Delsarte–Yudin and Cohn–Woo three-point bounds for 42 particles on the sphere S¹¹ with the Riesz repulsion 1/r^(3/2)

N = 42 classical particles lie on the unit sphere in ℝ¹², and r is the chord between two. The energy E sums 1/r^(3/2) over all 861 pairs, and E₀ is its minimum.

Bounds are rounded outwards (lower ones down, upper ones up). The percentages that pairs and triples leave or close come from the printed bounds.

With t = x·y = 1 − r²/2, a pair has f(t) = 1/(2 − 2t)^(3/4). The zonal polynomials of S¹¹ are P₁ = t, P₂ = (12t² − 1)/11, P₃ = (14t³ − 3t)/11, P₄ = (224t⁴ − 84t² + 3)/143, … By the addition theorem, each structure factor S_k = 1 + (1/21) Σ_pairs P_k(t) is a sum of squares. For h = Σ c_k P_k,
E = 882 c₀ − 21 h(1) + Σ_pairs (f − h) + 21 Σ_(k≥1) c_k S_k,
so E₀ ≥ 882 c₀ − 21 h(1) if h ≤ f and c₁, c₂, … ≥ 0.

Where should h touch f? The uniform moments are ⟨t^j⟩ = 0, 1/12, 0, 1/56, … If S₁ to S_m vanished, a particle's 41 partners would have Σ t^j = 42⟨t^j⟩ − 1 = −1, 5/2, −1, −1/4, … up to j = m. Rule m, the Gauss or Radau quadrature for these sums, puts w partners at each root t of a polynomial. As f's derivatives are nonnegative, its Hermite interpolant there is an h ≤ f. Each has c_k ≥ 0, and proves E₀ ≥ 21 Σ w f. The last column is the rule's own 1 + Σ w P_(m+1)(t), which no real configuration can make negative. All entries are calculated from the unrounded t and w.
m | polynomial | t (w) | f(t) | lower bound | S_(m+1)
1 | 41t + 1 | −0.024 (41) | 0.5840 | 502.7 | −2.7
2 | (t + 1)(80t − 3) | −1 (2.45), 0.038 (38.55) | 0.3536, 0.6119 | 513.57 | −1.8
3 | 58t² + 22t − 3 | −0.486 (9.06), 0.106 (31.94) | 0.4418, 0.6470 | 518.028 | 1.2
At m = 4 the rule needs w = −56 at t = −1. Rule 3 has S₅ = 1.5, S₆ = 0.85, S₇ = 0.82, S₈ = 1.1, S₉ = 1.0, and nothing negative up to k = 16, so by duality those degrees add nothing.

For an explicit h of degree 3, round the nodes to −0.5, −0.5, 0.1, 0.1 (doubled where h is tangent). Calculated unrounded and shown to 6 decimals, f's divided differences are
order 0: 0.438691, 0.438691, 0.643496, 0.643496
order 1: 0.219346, 0.341341, 0.536246
order 2: 0.203325, 0.324843
order 3: 0.202531
h = 0.438691 + 0.219346(t + 0.5) + 0.203325(t + 0.5)² + 0.202531(t + 0.5)²(t − 0.1)
= 0.594132 + 0.45305t + 0.385602t² + 0.202531t³
= 0.626266 + 0.496449 P₁ + 0.353469 P₂ + 0.159131 P₃.
Here f − h = (t + 0.5)²(t − 0.1)² f⁽⁴⁾(ξ)/24 ≥ 0, h(1) = 1.635315 and E₀ ≥ 518.02.

Could real particles follow rule 3? Call its shells A, B. The polynomials ℓ_a = Σ ℓ_ak P_k that are 1 on shell a and 0 on the others are 0.1798 − 1.6884 P₁, 0.8202 + 1.6884 P₁. Sums of their products would be uniform averages, so a pair in shell c, at t, would carry 42 Σ ℓ_ak ℓ_bk P_k(t)/n_k − ℓ_a(1)δ_bc − ℓ_b(1)δ_ac triangles with the other sides a and b, where n_k = 1, 12 counts harmonics. The table uses the unrounded t and ℓ.
ab on c | Gram determinant | count
AA on A | 0.063 | −0.472
AB on A | 0.567 | 8.532
BB on A | 0.73 | 23.409
AA on B | 0.567 | 2.42
AB on B | 0.73 | 6.639
BB on B | 0.968 | 24.301
The count is negative for AA on A. About one particle, each of its B partners would see others at azimuthal cosines −0.503 (×6.639), 0.096 (×24.301), so (from the unrounded values) their structure factors on S¹⁰ would start 0, 0, 0.23, 1.23, 1.45, 0.83.

For three distinct particles x, y, z let u = x·y, v = x·z, p = y·z − uv and q = (1 − u²)(1 − v²). The zonal polynomials of the azimuths about x become Q₀ = 1, Q₁ = p, Q₂ = (11p² − q)/10, Q₃ = (13p³ − 3pq)/10, Q₄ = (65p⁴ − 26p²q + q²)/40, Q₅ = (17p⁵ − 10p³q + pq²)/8, … Averaged over triples, M_k[i, j] = 40⟨u^i v^j Q_k⟩ + ⟨u^(i+j) (1 − u²)^k⟩ is positive semidefinite, by the same addition theorem, and the Gram determinant requires q ≥ p². A semidefinite program adds this up to total degree D, and interval arithmetic verifies its bound.
D | moments | nearest shells t (w) with w > 0.06, uncertified | lower bound | seconds
6 | 22 | −0.48 (8.9), −0.03 (1.6), 0.11 (30.4) | 518.077 | 0.1
8 | 40 | −0.54 (6), −0.31 (3.9), 0.11 (30.9), 0.4 (0.2) | 518.299 | 0.7
10 | 66 | −0.68 (0.5), −0.51 (6.9), −0.02 (13.2), 0.15 (20.4), 0.39 (0.1) | 518.367 | 0.4
12 | 101 | −0.7 (0.3), −0.52 (6.9), −0.16 (1.6), 0.03 (17), 0.17 (15.2) | 518.379 | 5.3
14 | 146 | …, −0.55 (5.6), −0.39 (2.1), 0.003 (15.5), 0.16 (17.4), 0.27 (0.4) | 518.383 | 8.4
16 | 203 | …, −0.43 (2.7), −0.18 (0.9), 0.01 (16), 0.16 (16.3), 0.27 (0.3) | 518.391 | 22

The best of 1000 numerical descents has, numerically, 4 kinds of site (14 + 14 + 8 + 6), with t from −0.742 to 0.251. Its verified energy gives 518.391 ≤ E₀ ≤ 518.670. Random positions average 547.59, so the correlation energy (the amount that the upper bound saves) is 28.92. Pairs alone leave 2.2% of the correlation energy. Triples close 7.6% of that at D = 6, 42.2% at D = 8, 52.8% at D = 10, 54.7% at D = 12, 55.3% at D = 14 and 56.5% at D = 16, leaving 0.96%.

At D = 8 the gain over pairs (uncertified) falls to 51% without M₀, 23% without M₁ and 54% without M₂. It stays above 95% without any one of q ≥ p², M₃ and M₄. At D = 16, S₁ to S₅ are 0, 0.0013, 0.00099, 1.3, 1.4 in the relaxed optimum (where 0 means under 10⁻⁴) and 2.9×10⁻⁸, 0.0075, 0.032, 1.4, 1.3 in the trial. On the trial, the certificate's slack comes from penalized triangles (44%), M₂ (23%), M₃ (19%), M₁ (11%) and smaller terms (3%). No pair's slack can exceed the gap, so interval bounds on it show that a ground state has every r ≥ 0.32.